Two unequal rooms joined by three doors

The hard box 0 < x < 8, 0 < y < 9 has a thin hard wall at x = 5, open for 0 < y < 1, 2 < y < 3 and 4 < y < 8. Bound the lowest levels of the continuum −∇².

Bounds, including those on the lowest level's shift, are rounded outwards (lower ones down, upper ones up). Gaps, percentages and the shift come from the printed numbers.

Without the wall, the first levels are 145π²/5184 = 0.2761 and 337π²/5184 = 0.6416. With the doors shut, the first is 106π²/2025 = 0.5166. At energy E, the mode sin qy with q = mπ/9 has κ = √(q² − E), and with unit value at the wall and zero at both ends, its slope drops there by D = κ(coth 5κ + coth 3κ).

Weinstein's method lowers the levels by relaxing ψ = 0 on the wall to the single condition ∫gψ dy = 0. Take g = 2 on (1, 1.25), 1 on (1.25, 1.75), 4 on (1.75, 2), 6 on (3, 3.25), 4 on (3.25, 3.75), 12 on (3.75, 4), 8 on (8, 8.25) and 1 on (8.25, 9), so that G = ∫g sin qy dy = [2 cos(q) − cos(5q/4) + 3 cos(7q/4) − 4 cos(2q) + 6 cos(3q) − 2 cos(13q/4) + 8 cos(15q/4) − 12 cos(4q) + 8 cos(8q) − 7 cos(33q/4) − cos(9q)]/q. At E = 0.401:

m | κ | D | G | G²/D ≤
1 | 0.52835i | −0.9750 | 7.8834 | −63.74
2 | 0.2939 | 0.7423 | 4.183 | 23.58
3 | 0.8340 | 1.680 | 0.181 | 0.02
4 | 1.2444 | 2.490 | −6.427 | 16.59
5 | 1.6264 | 3.253 | 2.919 | 2.62
6 | 1.9964 | 3.993 | 2.166 | 1.18
7 | 2.360 | 4.720 | 3.905 | 3.24
8 | 2.720 | 5.440 | −5.624 | 5.82
9 | 3.077 | 6.154 | −3.199 | 1.67
10 | 3.4327 | 6.865 | −0.843 | 0.11

The later terms add at most 8.08, for a total of at most −0.83. A negative total means that the constraint removes the one level below E, so λ₁ ≥ 0.401. From above, let ψ solve −∇²ψ = Eψ in each room. Across the doors it is piecewise linear, with 0 at the ends and 0 at 0.5, 1 at 2.5, 4 at 4.5, 6 at 6 and 3 at 7.5. Its transform is F = [−2 sin(2q) + 4 sin(5q/2) − 2 sin(3q) − 8 sin(4q) + 20/3 sin(9q/2) + 10/3 sin(6q) + 4 sin(15q/2) − 6 sin(8q)]/q². At E = 0.413:

m | κ | D | F | F²D ≤
1 | 0.5396i | −1.161 | 13.701 | −217.9
2 | 0.2727 | 0.7155 | −10.244 | 75.1
3 | 0.8268 | 1.666 | −0.608 | 0.7
4 | 1.240 | 2.481 | 5.208 | 67.3
5 | 1.623 | 3.246 | −2.1712 | 15.4
6 | 1.9934 | 3.987 | −0.790 | 2.5
7 | 2.3574 | 4.715 | −1.232 | 7.2
8 | 2.7176 | 5.435 | 1.620 | 14.3
9 | 3.075 | 6.150 | 0.675 | 2.9
10 | 3.431 | 6.862 | −0.046 | 0.1

The later terms add at most 31.3, for a total of at most −1.1. This has the sign of ∫|∇ψ|² − Eψ², so λ₁ ≤ 0.413. With several functions of each kind the sums become matrices, whose negative eigenvalues count the levels. The first row below starts afresh, with a constant g on each piece of wall and a single hat function in each door, and later rows subdivide these, most finely near the wall's tips.

functions g, ψ | λ₁ | λ₂ | λ₃ | λ₄ | λ₁'s gap/shift | time
3, 3 | 0.394 to 0.433 | 0.725 to 0.766 | 0.924 to 0.962 | 1.315 to 1.394 | 35% | 70 ms
11, 10 | 0.4020 to 0.4097 | 0.7368 to 0.7443 | 0.9293 to 0.9381 | 1.333 to 1.355 | 6.9% | 0.1 s
22, 23 | 0.4043 to 0.4062 | 0.7388 to 0.7407 | 0.9319 to 0.9340 | 1.338 to 1.343 | 1.7% | 0.2 s
49, 50 | 0.40505 to 0.40524 | 0.7394 to 0.7397 | 0.9327 to 0.9330 | 1.339 to 1.341 | 0.17% | 0.5 s

The shift of λ₁ from the shut room is 0.1113 to 0.1116, and the table divides by the first. That is 46% of what removing the wall would give, with 67% of it open.